The one-dimensional soft-Coulomb model of B²⁺

Three electrons on a continuous line repel by w(r) = 1/√(r² + 2.25), in atomic units. A nucleus of charge 5 attracts each with v(x) = −5/√(x² + 2.25). E is the lowest doublet, and E′ the second doublet.

Bounds, including those on v and orbital energies, are rounded outwards (lower ones down, upper ones up). Gaps come from the printed numbers.

Cutting the line at ±12 with Neumann conditions can only lower E, and v ≥ −0.414 outside. With one, two or three electrons out there, their repulsion dropped and the rest bounded as below, the energy is at least −5.083 − 0.414 = −5.497, −2.825 − 2 × 0.414 = −3.653 or −3 × 0.414 = −1.242. So a lower bound for |x| < 12 holds on the whole line, up to −5.497.

At the nucleus, v(0) = −10/3. Inside the cuts, orbitals 1 to 6 have energies of at least −2.825, −1.990, −1.448, −1.088, −0.841, −0.667. Dropping w gives E ≥ −2 × 2.825 − 1.990 = −7.640.

A preliminary trial state gives E ≤ −6.17. Bazley's inequality w ≥ P[P(w + c)⁻¹P]⁻¹P − c holds for any projection P and shift c > 0. If P keeps the orbital products with energy under the cutoff −6.17 + 3c, all others stay at or above −6.17, and a finite matrix gives the bound. Projected singly, the pairs in the orbitals (1,1,2), even or odd under exchange, would trade means for harmonic means:
pair | number | ⟨w⟩ | 1/⟨1/(w + 0.2)⟩ − 0.2
(1,1) even | 1 | 0.571 | 0.558
(1,2) odd | 1.5 | 0.489 − 0.055 ≈ 0.434 | 0.418
(1,2) even | 0.5 | 0.489 + 0.055 ≈ 0.544 | 0.524
First order is about −7.640 + 0.571 + 1.5 × 0.434 + 0.5 × 0.544 ≈ −6.146. The cutoff −5.57 keeps 19 doublets and gives −6.186. The best trial state's main configurations in the first eight orbitals have these uncertified weights.
orbitals | energy | in that matrix's lowest state | in the best trial state
(1,1,2) | −2 × 2.825 − 1.990 = −7.640 | 0.9621 | 0.9601
(1,1,4) | −2 × 2.825 − 1.088 = −6.738 | 0.0250 | 0.0254
(1,2,3) | −2.825 − 1.990 − 1.448 = −6.263 | 0.0118 | 0.0128
(1,1,6) | −2 × 2.825 − 0.667 = −6.317 | 0.0006 | 0.0007
(1,2,5) | −2.825 − 1.990 − 0.841 = −5.656 | 0.0003 | 0.0003
all others | – | 0.0002 | 0.0007

Rayleigh–Ritz with walls at ±12 gives upper bounds, and gaps are relative to w's effect, 1.46.
c | cutoff | Neumann states | lower | upper | gap | time
0.2 | −5.57 | 19 | −6.1854 | −6.1791 | 0.43% | 0.12 s
0.5 | −4.67 | 54 | −6.1815 | −6.1798 | 0.12% | 0.11 s
1 | −3.17 | 244 | −6.18033 | −6.18003 | 0.021% | 0.26 s
2 | −0.17 | 1517 | −6.180116 | −6.180092 | 0.0016% | 3.1 s
So −6.180116 ≤ E ≤ −6.180092. Removing electrons in turn (the least spin is lowest, by Lieb–Mattis) leaves B³⁺ in [−5.08273, −5.08272], costing 1.097362 to 1.097396, then B⁴⁺ in [−2.82422, −2.82421], costing 2.25850 to 2.25852.

The same method encloses the other state.
state | bound without w (inside the cuts) | main orbitals and weight | lower | upper | minus E
second doublet | −7.098 | (1,1,3), 89% | −5.800760 | −5.800697 | [0.379332, 0.379419]

Heavier nuclei give:
nuclear charge | E | E′ − E
6 | [−7.86088, −7.86077] | [0.48793, 0.48813]
7 | [−9.57169, −9.57164] | [0.58840, 0.58856]
9 | [−13.05746, −13.05740] | [0.77097, 0.77108]